Delsarte–Yudin and Cohn–Woo three-point bounds for 32 axes on ℝP⁵ with the Riesz repulsion 1/√r

N = 32 undirected axes in ℝ⁶ act as classical particles. Two at an angle θ have the distance r = sin θ. The energy E sums 1/√r over all 496 pairs, and E₀ is its minimum.

Bounds are rounded outwards (lower ones down, upper ones up). The percentages that pairs and triples leave or close come from the printed bounds.

With t = cos²θ, a pair has f(t) = 1/(1 − t)^(1/4). The zonal polynomials of ℝP⁵ are P₁ = (6t − 1)/5, P₂ = (80t² − 48t + 3)/35, P₃ = (112t³ − 120t² + 30t − 1)/21, P₄ = (2304t⁴ − 3584t³ + 1680t² − 240t + 5)/165, … By the addition theorem, each structure factor S_k = 1 + (1/16) Σ_pairs P_k(t) is a sum of squares. For h = Σ c_k P_k,
E = 512 c₀ − 16 h(1) + Σ_pairs (f − h) + 16 Σ_(k≥1) c_k S_k,
so E₀ ≥ 512 c₀ − 16 h(1) if h ≤ f and c₁, c₂, … ≥ 0.

Where should h touch f? The uniform moments are ⟨t^j⟩ = 1/6, 1/16, 1/32, … If S₁ to S_m vanished, a particle's 31 partners would have Σ t^j = 32⟨t^j⟩ − 1 = 13/3, 1, 0, … up to j = m. Rule m, the Gauss or Radau quadrature for these sums, puts w partners at each root t of a polynomial. As f's derivatives are nonnegative, its Hermite interpolant there is an h ≤ f. Each has c_k ≥ 0, and proves E₀ ≥ 16 Σ w f. The last column is the rule's own 1 + Σ w P_(m+1)(t), which no real configuration can make negative. All entries are calculated from the unrounded t and w.
m | polynomial | t (w) | f(t) | lower bound | S_(m+1)
1 | 93t − 13 | 0.140 (31) | 1.038 | 515.02 | −0.90
2 | t(13t − 3) | 0 (12.22), 3/13 (18.78) | 1.000, 1.068 | 516.3671 | 1.2
At m = 3, 110t² + 39t − 9 has a root outside (0, 1). Rule 2 has S₄ = 1.5, S₅ = 0.26, S₆ = 1.5, S₇ = 0.89, S₈ = 0.91, and nothing negative up to k = 14, so by duality those degrees add nothing.

For an explicit h of degree 2, round the nodes to 0, 0.25, 0.25 (doubled where h is tangent). Calculated unrounded and shown to 7 decimals, f's divided differences are
order 0: 1, 1.0745699, 1.0745699
order 1: 0.2982797, 0.35819
order 2: 0.239641
h = 1 + 0.2982797t + 0.239641t(t − 0.25)
= 1 + 0.2383695t + 0.239641t²
= 1.0547058 + 0.3184617 P₁ + 0.1048429 P₂.
Here f − h = t(t − 0.25)² f⁽³⁾(ξ)/6 ≥ 0, h(1) = 1.47801 and E₀ ≥ 516.361.

Could real particles follow rule 2? Call its shells A, B. The polynomials ℓ_a = Σ ℓ_ak P_k that are 1 on shell a and 0 on the others are 0.2778 − 3.6111 P₁, 0.7222 + 3.6111 P₁. Sums of their products would be uniform averages, so a pair in shell c, at t, would carry 32 Σ ℓ_ak ℓ_bk P_k(t)/n_k − ℓ_a(1)δ_bc − ℓ_b(1)δ_ac triangles with the other sides a and b, where n_k = 1, 20 counts harmonics. The table uses the unrounded t and ℓ.
ab on c | Gram determinant (best signs) | count
AA on A | 1 | 4.963
AB on A | 0.769 | 6.259
BB on A | 0.538 | 12.519
AA on B | 0.769 | 4.074
AB on B | 0.538 | 8.148
BB on B | 0.529 | 9.63
The counts aren't all integers.

For three distinct particles x, y, z let u = x·y, v = x·z, p = y·z − uv and q = (1 − u²)(1 − v²). The zonal polynomials of the azimuths about x become Q₀ = 1, Q₁ = p, Q₂ = (5p² − q)/4, Q₃ = (7p³ − 3pq)/4, Q₄ = (21p⁴ − 14p²q + q²)/8, Q₅ = (33p⁵ − 30p³q + 5pq²)/8, … Averaged over triples, for i, j of the parity of k, M_k[i, j] = 30⟨u^i v^j Q_k⟩ + ⟨u^(i+j) (1 − u²)^k⟩ is positive semidefinite, by the same addition theorem, and the Gram determinant requires q ≥ p². A semidefinite program adds this up to total degree D, and interval arithmetic verifies its bound (D = 24 lost precision and is left out).
D | moments | nearest shells t (w) with w > 0.06, uncertified | lower bound | seconds
8 | 14 | 0 (12.2), 0.23 (18.8) | no gain | 0.1
12 | 33 | 0 (12.2), 0.23 (18.8) | no gain | 0.5
16 | 63 | 0 (12.2), 0.23 (18.8) | no gain | 1.2
20 | 107 | 0.0006 (12.1), 0.21 (8.9), 0.25 (10) | 516.3737 | 4.1

The best of 1000 numerical descents has, numerically, 12 kinds of site, with t from 9×10⁻⁶ to 0.333. Its verified energy gives 516.3737 ≤ E₀ ≤ 516.4463. Random positions average 525.682, so the correlation energy (the amount that the upper bound saves) is 9.236. Pairs alone leave 0.86% of the correlation energy. Triples close 0% of that at D = 8, 0% at D = 12, 0% at D = 16 and 8.3% at D = 20, leaving 0.79%.

At D = 20 the gain over pairs (uncertified) falls to 76% without M₁, 38% without M₂ and 40% without M₃. It stays above 95% without any one of q ≥ p², M₀, M₄ and M₅. These tests don't cover the other constraints. S₁ to S₄ are 0, 0, 1.2, 1.5 in the relaxed optimum (where 0 means under 10⁻⁴) and 0.00014, 0.0052, 1.3, 1.3 in the trial. On the trial, the certificate's slack comes from M₃ (35%), penalized triangles (31%), M₈ (14%), M₅ (11%) and smaller terms (9%). No pair's slack can exceed the gap, so interval bounds on it show that a ground state has every r ≥ 0.23.